A particle in a polyomino of 18 squares

· · A B · · ·
· · · C · D ·
· · E F G H I
J K L M N O ·
· P Q · · R ·

A to R are unit squares. Bound the lowest eigenvalue λ of the continuum −∇² in the lettered region, with ψ = 0 on its walls. Is the five-point finite-difference eigenvalue a bound here?

Bounds are rounded outwards (lower ones down, upper ones up). Gaps and percentages come from the printed bounds.

Enlarging the region lowers λ, so the enclosing 7×5 box gives λ ≥ π²(1/49 + 1/25) ≥ 0.5962. Rounding it into a disc of the same area 18 also lowers it (Faber–Krahn), so λ ≥ 2.4048²π/18 ≥ 1.009. Along a wall-to-wall chord of length ℓ, the kinetic energy is at least π²/ℓ² per unit probability. Summed over the axis-parallel chords through a point, 1/ℓ² is 1/36 + 1/16 = 13/144 in M and O; 1/25 + 1/16 = 41/400 in F and H; 1/36 + 1/9 = 5/36 in L; 1/25 + 1/9 = 34/225 in E; 1/36 + 1/4 = 5/18 in K and N; 1/25 + 1/4 = 29/100 in G; and no less in A, B, C, D, I, J, P, Q and R. So λ ≥ 13π²/144 ≥ 0.8910.

The inscribed 4×2 rectangle EFGHLMNO gives λ ≤ 5π²/16 ≤ 3.085. A better trial state mixes the normalized ground states of three rectangles, each extended by zero: u₁ on EFGHLMNO (4×2, level 3.085), u₂ on KLPQ (2×2, level 4.935) and u₃ on BCFM (1×4, level 10.49). Where they overlap, (∫uᵢuⱼ, ∫∇uᵢ·∇uⱼ) is (0.0395, −0.250) for u₁u₂; (0.347, 0.430) for u₁u₃. These are rounded to the safe side, and ψ = 10u₁ + 2u₂ + u₃ has ∫ψ² ≥ 113.52 and ∫|∇ψ|² ≤ 337.33, so λ ≤ 2.972.

Hersch's method gives each shared edge its own number p, and adds p∫ψ² over that edge to the energy on one side and −p∫ψ² on the other, which changes nothing in total. Each square then separates into intervals with these Robin coefficients at their ends (∞ at walls), and λ is at least the lowest square's level. The table gives each interval's two coefficients and its ground state, with rounded constants and coordinates measured within the square, and adds up the exact levels, each rounded down.

square | x ends: ground state | y ends: ground state | level ≥
A | (∞, −2.7): sinh(2.67x) | (∞, ∞): sin(πy) | −7.153 + 9.869 = 2.716
B | (2.7, ∞): sin(2.41(1−x)) | (−1.9, ∞): sinh(1.80(1−y)) | 5.819 − 3.236 = 2.583
C | (∞, ∞): sin(πx) | (−2.7, 1.9): cosh(2.70(1−y) + 0.87) | 9.869 − 7.313 = 2.556
D | (∞, ∞): sin(πx) | (−2.7, ∞): sinh(2.67(1−y)) | 9.869 − 7.153 = 2.716
E | (∞, −0.6): sin(1.05x) | (−0.5, ∞): sin(1.17(1−y)) | 1.108 + 1.358 = 2.466
F | (0.6, 0.5): cos(1.00x − 0.54) | (0, 2.7): cos(1.16y) | 1.004 + 1.354 = 2.358
G | (−0.5, 0.3): cosh(0.612(1−x) + 0.54) | (0.2, ∞): sin(1.69(1−y)) | −0.375 + 2.851 = 2.476
H | (−0.3, 2.7): sin(0.927(1−x) + 0.33) | (0.2, 2.7): sin(1.28(1−y) + 0.44) | 0.859 + 1.643 = 2.502
I | (−2.7, ∞): sinh(2.67(1−x)) | (∞, ∞): sin(πy) | −7.153 + 9.869 = 2.716
J | (∞, −2.7): sinh(2.67x) | (∞, ∞): sin(πy) | −7.153 + 9.869 = 2.716
K | (2.7, −1.1): sinh(0.955x + 0.37) | (0.6, ∞): sin(1.88(1−y)) | −0.912 + 3.533 = 2.621
L | (1.1, 0.1): cos(0.958x − 0.85) | (1.3, 0.5): cos(1.21y − 0.82) | 0.918 + 1.468 = 2.386
M | (−0.1, 0.1): exp(−0.1x) | (∞, 0): sin(πy/2) | −0.010 + 2.467 = 2.457
N | (−0.1, 0.5): cos(0.555x + 0.18) | (∞, −0.2): sin(1.43y) | 0.308 + 2.050 = 2.358
O | (−0.5, ∞): sin(1.17(1−x)) | (2.7, −0.2): sin(1.02y + 0.36) | 1.358 + 1.033 = 2.391
P | (∞, −0.5): sin(1.17x) | (∞, −0.6): sin(1.05y) | 1.358 + 1.108 = 2.466
Q | (0.5, ∞): sin(1.84(1−x)) | (∞, −1.3): sinh(0.978y) | 3.373 − 0.956 = 2.417
R | (∞, ∞): sin(πx) | (∞, −2.7): sinh(2.67y) | 9.869 − 7.153 = 2.716

Hence λ ≥ 2.358, set by F and N. Subdividing tightens this. Each row below uses the optimal p on its grid for the lower bound, and Rayleigh–Ritz with piecewise biquadratic functions for the upper one. Graded parts grow as 1:3:5:… from both ends.

parts per side | numbers p | functions | lower | upper | gap/upper | time
1 | 21 | 43 | 2.424 | 2.730 | 11% | 6 ms
2 equal | 114 | 229 | 2.531 | 2.696 | 6.1% | 20 ms
4 equal | 516 | 1033 | 2.606 | 2.683 | 2.9% | 40 ms
8 equal | 2184 | 4369 | 2.643 | 2.677 | 1.3% | 0.2 s
8 graded | 2184 | 4369 | 2.657 | 2.675 | 0.67% | 0.3 s
16 graded | 8976 | 17953 | 2.6687 | 2.6736 | 0.18% | 0.8 s

The certificate's 2.358 closes 81% of the gap between Faber–Krahn's 1.009 and the upper bound 2.6736.

On a box, the five-point Laplacian always underestimates λ. On this region it gives, in floating point:

spacing | inner points | eigenvalue | verdict
1/2 | 43 | 2.7655 | too high
1/3 | 118 | 2.7523 | too high
1/4 | 229 | 2.7357 | too high
1/6 | 559 | 2.7147 | too high
1/8 | 1033 | 2.7033 | too high
1/12 | 2413 | 2.6919 | too high
1/16 | 4369 | 2.6864 | too high
1/24 | 10009 | 2.6813 | too high

So it is not a lower bound here.